Bosons with pair hopping on the honeycomb lattice at filling 1/2

Each site of the infinite honeycomb lattice holds any number of bosons, n = b†b. A site has 3 neighbours.
H = −Σ_⟨ij⟩ K_ij + Σ u_i, with K_ij = b_i†b_j + 0.2b_i†²b_j² + h.c. and u = (3/2)n(n − 1).
Bound e, the lowest energy per site at mean density ⟨n⟩ = 1/2.

Bounds and percentage ranges are rounded outwards (lower ends down, upper ends up). Gaps and other percentages come from the printed numbers.

Anderson's bound writes H as a sum of overlapping cluster Hamiltonians h, each at least its lowest level. A chemical potential handles the density: replacing u by v = u + 2.2n shifts e by 1.1. Each h conserves N = Σ n, so small N can be diagonalized (levels at or near the minimum are rounded down, to certified floors). For the tail of large N, h is bounded by a sum of one-site floors, since K_ij ≤ κ_i + κ_j with κ = 0.8n + 0.2n².
A bond has h = −K₁₂ + (1/3)(v₁ + v₂). On |1, 1⟩, |2, 0⟩ (symmetrized) it is [22/15, −2; −2, 31/15]. For N = 0…2 the lowest levels are 0, −0.2667, −0.256. For whole n the floor is 0.3n² − (17/30)n ≥ 0.3n − 17/30 on each end, so h ≥ 0.3N − 17/15, which is at least −0.2334 from N = 3 on. So e ≥ −1.1 + 3/2 × (−0.2667) ≥ −1.501.

For the star of bonds around a site, let h be 0.56u + 1.26n at the centre, plus the mean of 0.44u + 1.34n − 1.5K over its 3 neighbours. For N = 0…5 the lowest levels are 0, −0.103, −0.1045, −0.013, 0.171, 0.448. For whole n the floor is 0.54n² − 0.78n ≥ 0.2n − 0.44 on the centre and 0.12n² − (13/75)n ≥ 0.2n − 4/15 on each of 3 tips, so h ≥ 0.2N − 1.24, which is at least −0.04 from N = 6 on. The stars add up to H with u replaced by u + 2.6n, so e ≥ −1.3 − 0.1045 ≥ −1.405.

Trial states bound e from above. The best Gutzwiller product of one-site states that was found has probabilities P(0), P(1), … ≈ 0.576, 0.355, 0.063, 0.006, <0.001, … with |⟨b⟩| = 0.70. From its unrounded amplitudes, on-site energy 0.25 and hopping −1.566 give e ≤ −1.316. Products of clusters of 2 sites, holding 1/3 of the bonds, give −1.319. Those of 4 sites, holding 1/2 of the bonds, give −1.321.

In the table, a cluster's bonds first have equal weights within a class, each with its share of its ends. Then each u, n and bond gets its own weight. The chemical potential is optimized for every entry. Sectors up to the listed N are certified one by one, on symmetric states, which hold the lowest level by Perron–Frobenius. A double star is a bond and every bond that touches it. A ball of radius 2 has the sites within two steps of one, and their bonds. An asterisk means that the tail's floor is reached, so a higher N could do better. Gaps from the reweighted bounds to −1.321 are relative to T = 1.56, the size of the hopping energy in the cluster product.
clusters | sites | N ≤ | states in the largest sector | e ≥ (equal) | e ≥ (reweighted) | gap | seconds
bonds | 2 | 24 | 13 | −1.501 | −1.501 | 12% | 0.05
stars | 4 | 6 | 23 | −1.405 | −1.405 | 5.4% | 0.06
double stars | 6 | 11 | 756 | −1.381 | −1.377 | 3.6% | 0.5
hexagons | 6 | 9 | 185 | −1.382 | −1.382 | 3.9% | 0.1
balls of radius 2 | 10 | 17 | 116356 | −1.365 | −1.358* | 2.4% | 52

For the balls of radius 2, leaving the weights of n, of u or of the bonds unoptimized gives −1.362, −1.363 or −1.364. With all weights free, also making equivalent sites agree on every P(n) up to n = 4 adds nothing visible. Thus −1.358 ≤ e ≤ −1.321, and the Gutzwiller bound is too high by 0.32% to 2.7% of T.

With the hopping scaled by s, using reweighted double stars:
s | e ≥ | Gutzwiller e ≤ | its largest |⟨b⟩|
1/4 | −0.283 | −0.238 | 0.62
1/2 | −0.626 | −0.564 | 0.67
3/4 | −0.995 | −0.930 | 0.69
5/4 | −1.766 | −1.711 | 0.70
As e is concave in s, the true hopping energy at s = 1 is at least (−1.766 + 1.321)/0.25 = −1.78 and at most (−1.321 + 0.626)/0.5 = −1.39.